Stacking of close-packed layers, with J₁, J₂, J₃ and J₅

An infinite stack of close-packed layers has each layer in position A, B or C, unlike the one below. Let σᵢ = +1 if the step to layer i is A→B, B→C or C→A, and −1 otherwise. The energy is the sum over i of w = −J₁σᵢ₋₁σᵢ − J₂σᵢ₋₂σᵢ − J₃σᵢ₋₃σᵢ − J₅σᵢ₋₅σᵢ. Bound the least energy per layer, E₀, over all sequences, for (J₁, J₂, J₃, J₅) = (4, −2, 1, −2), (7, −8, −1, −8) and (1, −3, −2, −1).

Call a layer h if its two neighbours have the same position, and c otherwise. Then σ changes sign exactly at the h layers, so the letters fix every term. A sequence is a walk v → v′ on 16 states, the last four symbols, and w(x) is the cost of appending x. For any function u, u(v′) − u(v) telescopes, so E₀ ≥ min [w + u(v′) − u(v)] over all steps. Any cycle's mean cost is an upper bound, and the best u reaches the minimum mean cycle.

For (4, −2, 1, −2), no step is cheaper than appending c to chhh, so E₀ ≥ −4 − 2 − 1 − 2 = −9.

v | w(c) | w(h)
cccc | −1 | 1
ccch | −7 | 7
cchc | −3 | 3
cchh | −5 | 5
chcc | −5 | 5
chch | −3 | 3
chhc | 1 | −1
chhh | −9 | 9
hccc | −5 | 5
hcch | −3 | 3
hchc | 1 | −1
hchh | −9 | 9
hhcc | −1 | 1
hhch | −7 | 7
hhhc | −3 | 3
hhhh | −5 | 5

Write the state as abde, with c = +1 and h = −1. A linear program finds the best polynomial u of each degree.
Karp's algorithm finds the cycle (cccch) = 10H, which gives E₀ ≤ −19/5. Gaps are relative to the full range of the energy per layer, from the minimum to the maximum mean cycle, 44/5.
Degree 1, 4 coefficients: u = (a + 2b + 4d + 8e)/3 gives E₀ ≥ −13/3, a gap of 6.1%.
Degree 2, 10 coefficients: u = (5a + 8b + 12d + 16e − 2ad − 2bd − 4de)/5 gives E₀ ≥ −19/5. Then no excess Δ = w + u(v′) − u(v) + 19/5 is negative:

v | u | Δ(c) | Δ(h)
cccc | 33/5 | 14/5 | 0
ccch | 9/5 | 0 | 6
cchc | 5 | 0 | 6/5
cchh | −3 | 14/5 | 24/5
chcc | 21/5 | 0 | 26/5
chch | −3/5 | 18/5 | 8/5
chhc | 1 | 34/5 | 0
chhh | −7 | 0 | 10
hccc | 27/5 | 0 | 26/5
hcch | 3/5 | 26/5 | 16/5
hchc | 11/5 | 34/5 | 0
hchh | −29/5 | 8/5 | 58/5
hhcc | 3 | 26/5 | 12/5
hhch | −9/5 | 4/5 | 34/5
hhhc | −9/5 | 28/5 | 34/5
hhhh | −49/5 | 34/5 | 44/5

Δ vanishes along ccch → cchc → chcc → hccc → cccc → ccch, which repeats (cccch), the polytype 10H with layers ABCABCBACB, so E₀ = (J₃ + 5J₅ − 3J₁ − J₂)/5 = −19/5. No other cycle ties. A cheapest fault, …(cccch) ccccch (cccch)…, pays 14/5 on cccc → cccc. Now vary J₂ alone. As E₀ is concave, certificates at the crossings and limits (not shown) prove the whole table.

a ground state | E₀ | range
(ch) = 4H | J₂ | J₂ ≤ −9/2
(chchh) = 10H | (3J₂ − 9)/5 | −9/2 ≤ J₂ ≤ −3
(cccch) = 10H | (−21 − J₂)/5 | −3 ≤ J₂ ≤ 3/2
(c) = 3C | −3 − J₂ | J₂ ≥ 3/2

For (7, −8, −1, −8), no step is cheaper than appending c to ccch, so E₀ ≥ −7 − 8 − 1 − 8 = −24.

v | w(c) | w(h)
cccc | 10 | −10
ccch | −24 | 24
cchc | −8 | 8
cchh | −6 | 6
chcc | −6 | 6
chch | −8 | 8
chhc | 8 | −8
chhh | −22 | 22
hccc | −6 | 6
hcch | −8 | 8
hchc | 8 | −8
hchh | −22 | 22
hhcc | 10 | −10
hhch | −24 | 24
hhhc | −8 | 8
hhhh | −6 | 6

Karp's algorithm finds the cycle (cccch) = 10H, which gives E₀ ≤ −54/5. Gaps are relative to the full range, 124/5.
Degree 1, 4 coefficients: u = 3e − d gives E₀ ≥ −16, a gap of 21%.
Degree 2, 10 coefficients: u = (14a + 21b + 35d + 42e − 29ab − 7ad − 36bd − 50de)/8 gives E₀ ≥ −23/2, a gap of 2.8%.
Degree 3, 14 coefficients: u = (7a + 14b + 21d + 28e − 12ab − 19bd − 26de − 7abd)/5 gives E₀ ≥ −54/5. Then no excess Δ = w + u(v′) − u(v) + 54/5 is negative:

v | u | Δ(c) | Δ(h)
cccc | 6/5 | 104/5 | 0
ccch | 2/5 | 0 | 132/5
cchc | 68/5 | 0 | 76/5
cchh | −8 | 76/5 | 28/5
chcc | 54/5 | 0 | 56/5
chch | 10 | 28/5 | 0
chhc | 12/5 | 84/5 | 0
chhh | −96/5 | 28/5 | 28
hccc | 6 | 0 | 56/5
hcch | 26/5 | 56/5 | 28/5
hchc | 64/5 | 84/5 | 0
hchh | −44/5 | 0 | 112/5
hhcc | 2/5 | 132/5 | 28/5
hhch | −2/5 | 0 | 132/5
hhhc | −12/5 | 28/5 | 104/5
hhhh | −24 | 132/5 | 84/5

Δ vanishes along ccch → cchc → chcc → hccc → cccc → ccch, which repeats (cccch), the polytype 10H with layers ABCABCBACB, so E₀ = (J₃ + 5J₅ − 3J₁ − J₂)/5 = −54/5. The only other such cycle, (chchh) = 10H, shares no state with it, so there is no residual entropy. Now vary J₃ alone.

a ground state | E₀ | range
(cch) = 6H | (3J₃ − 7)/3 | J₃ ≤ −31/3
(cccch) = 10H | (J₃ − 53)/5 | −31/3 ≤ J₃ ≤ −1
(chchh) = 10H | (−57 − 3J₃)/5 | −1 ≤ J₃ ≤ 21
(chh) = 9R | −3 − J₃ | J₃ ≥ 21

For (1, −3, −2, −1), no step is cheaper than appending c to ccch, so E₀ ≥ −1 − 3 − 2 − 1 = −7.

v | w(c) | w(h)
cccc | 5 | −5
ccch | −7 | 7
cchc | −1 | 1
cchh | −1 | 1
chcc | 3 | −3
chch | −5 | 5
chhc | 1 | −1
chhh | −3 | 3
hccc | 3 | −3
hcch | −5 | 5
hchc | 1 | −1
hchh | −3 | 3
hhcc | 5 | −5
hhch | −7 | 7
hhhc | −1 | 1
hhhh | −1 | 1

Karp's algorithm finds the cycle (ch) = 4H, which gives E₀ ≤ −3. Gaps are relative to the full range, 8.
Degree 1, 4 coefficients: u = (−5d − e)/3 gives E₀ ≥ −13/3, a gap of 17%.
Degree 2, 10 coefficients: u = −d − ab − bd − de gives E₀ ≥ −3. Then no excess Δ = w + u(v′) − u(v) + 3 is negative:

v | u | Δ(c) | Δ(h)
cccc | −4 | 8 | 0
ccch | −2 | 0 | 12
cchc | 2 | 0 | 4
cchh | 0 | 4 | 4
chcc | 0 | 4 | 0
chch | 2 | 0 | 8
chhc | 2 | 0 | 0
chhh | 0 | 0 | 4
hccc | −2 | 4 | 0
hcch | 0 | 0 | 8
hchc | 4 | 0 | 0
hchh | 2 | 0 | 4
hhcc | −2 | 8 | 0
hhch | 0 | 0 | 12
hhhc | 0 | 0 | 4
hhhh | −2 | 4 | 4

Δ vanishes along chch → hchc → chch, which repeats (ch), the polytype 4H with layers ABCB, so E₀ = J₂ = −3. The only other such cycle, (cch) = 6H, shares no state with it, so there is no residual entropy. Now vary J₅ alone.

a ground state | E₀ | range
(cccch) = 10H | (5J₅ − 2)/5 | J₅ ≤ −13/5
(ch) = 4H | −3 | −13/5 ≤ J₅ ≤ −1
(cch) = 6H | (−10 − J₅)/3 | −1 ≤ J₅ ≤ 1/5
(cchch) = 15R | (−16 − 5J₅)/5 | J₅ ≥ 1/5